Anticommuting sets for the Majorana–Hubbard model on a graph of eight sites and nine bonds

The γᵢ are Hermitian, with γᵢγⱼ + γⱼγᵢ = 2δᵢⱼ, and act on 16 states, of both fermion parities. A string is a Hermitian product such as iγ₁γ₂, and squares to 1. Enclose the lowest eigenvalue E₀ of
  (a) H = iγ₁γ₂ + 2iγ₂γ₃ + iγ₂γ₄ + 2iγ₃γ₅ + 2iγ₄γ₅ + iγ₄γ₆ + 2iγ₅γ₇ + 2iγ₆γ₇ + iγ₆γ₈ + γ₂γ₃γ₄γ₅ + γ₄γ₅γ₆γ₇
  (b) H = iγ₁γ₂ − 2iγ₂γ₃ − 2iγ₂γ₄ + iγ₃γ₅ + 2iγ₄γ₅ − 2iγ₄γ₆ + iγ₅γ₇ − 2iγ₆γ₇ + iγ₆γ₈ − 2γ₂γ₃γ₄γ₅ − 2γ₄γ₅γ₆γ₇

Bounds are rounded outwards (lower ones down, upper ones up). Percentages come from the rounded numbers as printed.

(a) Giving each term its own lowest eigenvalue, E₀ ≥ −16. These terms anticommute:
  iγ₁γ₂ with iγ₂γ₃, iγ₂γ₄, γ₂γ₃γ₄γ₅
  iγ₂γ₃ with iγ₂γ₄, iγ₃γ₅
  iγ₂γ₄ with iγ₄γ₅, iγ₄γ₆, γ₄γ₅γ₆γ₇
  iγ₃γ₅ with iγ₄γ₅, iγ₅γ₇, γ₄γ₅γ₆γ₇
  iγ₄γ₅ with iγ₄γ₆, iγ₅γ₇
  iγ₄γ₆ with iγ₆γ₇, iγ₆γ₈, γ₂γ₃γ₄γ₅
  iγ₅γ₇ with iγ₆γ₇, γ₂γ₃γ₄γ₅
  iγ₆γ₇ with iγ₆γ₈
  iγ₆γ₈ with γ₄γ₅γ₆γ₇
A sum Σ aP of mutually anticommuting strings squares to Σ a², so it is at least −√(Σ a²). Splitting the terms into such groups,
  iγ₁γ₂ + 2iγ₂γ₃ + iγ₂γ₄ ≥ −√(1 + 4 + 1) = −√6
  2iγ₃γ₅ + 2iγ₄γ₅ + 2iγ₅γ₇ ≥ −√(4 + 4 + 4) = −2√3
  iγ₄γ₆ + 2iγ₆γ₇ + iγ₆γ₈ ≥ −√(1 + 4 + 1) = −√6
  γ₂γ₃γ₄γ₅ + γ₄γ₅γ₆γ₇ ≥ −2 (term by term)
and E₀ ≥ −2 − 2√3 − 2√6 ≥ −10.3631.

Putting a = ⟨P⟩ gives Σ⟨P⟩² ≤ 1 on any such set. These inequalities can be added with weights, even where the sets overlap. The weighted sets
  4 × {iγ₁γ₂, iγ₂γ₃, iγ₂γ₄}
  5 × {iγ₃γ₅, iγ₄γ₅, iγ₅γ₇}
  2 × {iγ₅γ₇, γ₂γ₃γ₄γ₅}
  2 × {iγ₃γ₅, γ₄γ₅γ₆γ₇}
  4 × {iγ₄γ₆, iγ₆γ₇, iγ₆γ₈}
add up to 4⟨iγ₁γ₂⟩² + 4⟨iγ₂γ₃⟩² + 4⟨iγ₂γ₄⟩² + 7⟨iγ₃γ₅⟩² + 5⟨iγ₄γ₅⟩² + 4⟨iγ₄γ₆⟩² + 7⟨iγ₅γ₇⟩² + 4⟨iγ₆γ₇⟩² + 4⟨iγ₆γ₈⟩² + 2⟨γ₂γ₃γ₄γ₅⟩² + 2⟨γ₄γ₅γ₆γ₇⟩² ≤ 17. By Cauchy–Schwarz, with each squared coupling divided by its coefficient in that sum,
  ⟨H⟩² ≤ 17·(1/4 + 4/4 + 1/4 + 4/7 + 4/5 + 1/4 + 4/7 + 4/4 + 1/4 + 1/2 + 1/2) = 3536/35,
so E₀ ≥ −10.0513.

For an upper bound, start from the uniform mixture with iγ₂γ₃ = iγ₄γ₅ = iγ₆γ₇ = −1. With c = cos θ and s = sin θ, U = exp(iθG/2) has U†PU = cP + i·sPG if P anticommutes with G. Apply U in turn for
  G = iγ₇γ₈, c₁ = 24/25, s₁ = 7/25
  G = iγ₁γ₃, c₂ = 24/25, s₂ = 7/25
  G = iγ₄γ₇, c₃ = 40/41, s₃ = −9/41
  G = iγ₃γ₄, c₄ = 40/41, s₄ = −9/41
Only products of the fixed strings have nonzero means in the starting state, so ⟨iγ₁γ₂⟩ = −s₂ = −7/25, ⟨iγ₂γ₃⟩ = −c₂c₄ = −192/205, ⟨iγ₂γ₄⟩ = −c₂s₄ = 216/1025, ⟨iγ₃γ₅⟩ = c₃s₄ = −360/1681, ⟨iγ₄γ₅⟩ = −c₃c₄ = −1600/1681, ⟨iγ₄γ₆⟩ = −c₁s₃c₄ = 1728/8405, ⟨iγ₅γ₇⟩ = s₃ = −9/41, ⟨iγ₆γ₇⟩ = −c₁c₃ = −192/205, ⟨iγ₆γ₈⟩ = −s₁ = −7/25, ⟨γ₂γ₃γ₄γ₅⟩ = −c₂c₃ = −192/205, ⟨γ₄γ₅γ₆γ₇⟩ = −c₁c₄ = −192/205. This gives ⟨H⟩ = −7/25 + 2·(−192/205) + 216/1025 + 2·(−360/1681) + 2·(−1600/1681) + 1728/8405 + 2·(−9/41) + 2·(−192/205) − 7/25 − 192/205 − 192/205 ≤ −8.5341.

Hence −10.0513 ≤ E₀ ≤ −8.5341, a gap of 18% of the trial energy's depth below the spectrum's mean (at 0). Numerically (uncertified) E₀ ≈ −8.6265, so the lower bound has 94% of the slack.

(b) Term by term, E₀ ≥ −18. Grouping the terms,
  iγ₁γ₂ − 2iγ₂γ₃ ≥ −√(1 + 4) = −√5
  −2iγ₂γ₄ + 2iγ₄γ₅ − 2iγ₄γ₆ ≥ −√(4 + 4 + 4) = −2√3
  iγ₃γ₅ − 2γ₄γ₅γ₆γ₇ ≥ −√(1 + 4) = −√5
  −2γ₂γ₃γ₄γ₅ + iγ₅γ₇ ≥ −√(4 + 1) = −√5
  −2iγ₆γ₇ + iγ₆γ₈ ≥ −√(4 + 1) = −√5
and E₀ ≥ −2√3 − 4√5 ≥ −12.4084.

The weighted sets
  1 × {iγ₁γ₂, iγ₂γ₃, iγ₂γ₄}
  1 × {iγ₄γ₆, γ₂γ₃γ₄γ₅}
  1 × {iγ₃γ₅, iγ₄γ₅, iγ₅γ₇}
  1 × {iγ₂γ₄, γ₄γ₅γ₆γ₇}
  1 × {iγ₄γ₆, iγ₆γ₇, iγ₆γ₈}
add up to ⟨iγ₁γ₂⟩² + ⟨iγ₂γ₃⟩² + 2⟨iγ₂γ₄⟩² + ⟨iγ₃γ₅⟩² + ⟨iγ₄γ₅⟩² + 2⟨iγ₄γ₆⟩² + ⟨iγ₅γ₇⟩² + ⟨iγ₆γ₇⟩² + ⟨iγ₆γ₈⟩² + ⟨γ₂γ₃γ₄γ₅⟩² + ⟨γ₄γ₅γ₆γ₇⟩² ≤ 5. By Cauchy–Schwarz,
  ⟨H⟩² ≤ 5·(1 + 4 + 4/2 + 1 + 4 + 4/2 + 1 + 4 + 1 + 4 + 4) = 140,
so E₀ ≥ −2√35 ≥ −11.8322.

For an upper bound, start from the uniform mixture with iγ₂γ₃ = iγ₆γ₇ = 1, iγ₄γ₅ = −1. Apply U in turn for
  G = iγ₁γ₃, c₁ = 24/25, s₁ = −7/25
  G = γ₄γ₅γ₇γ₈, c₂ = 24/25, s₂ = −7/25
Then ⟨iγ₁γ₂⟩ = s₁ = −7/25, ⟨iγ₂γ₃⟩ = ⟨γ₂γ₃γ₄γ₅⟩ = c₁ = 24/25, ⟨iγ₂γ₄⟩ = ⟨iγ₃γ₅⟩ = ⟨iγ₄γ₆⟩ = ⟨iγ₅γ₇⟩ = 0, ⟨iγ₄γ₅⟩ = −1, ⟨iγ₆γ₇⟩ = ⟨γ₄γ₅γ₆γ₇⟩ = c₂ = 24/25, ⟨iγ₆γ₈⟩ = s₂ = −7/25. This gives ⟨H⟩ = −7/25 − 2·(24/25) + 2·(−1) − 2·(24/25) − 7/25 − 2·(24/25) − 2·(24/25) = −10.24.

Hence −11.8322 ≤ E₀ ≤ −10.24, a gap of 16% of the trial energy's depth below the spectrum's mean (at 0). Numerically E₀ ≈ −10.4245, so the lower bound has 88% of the slack.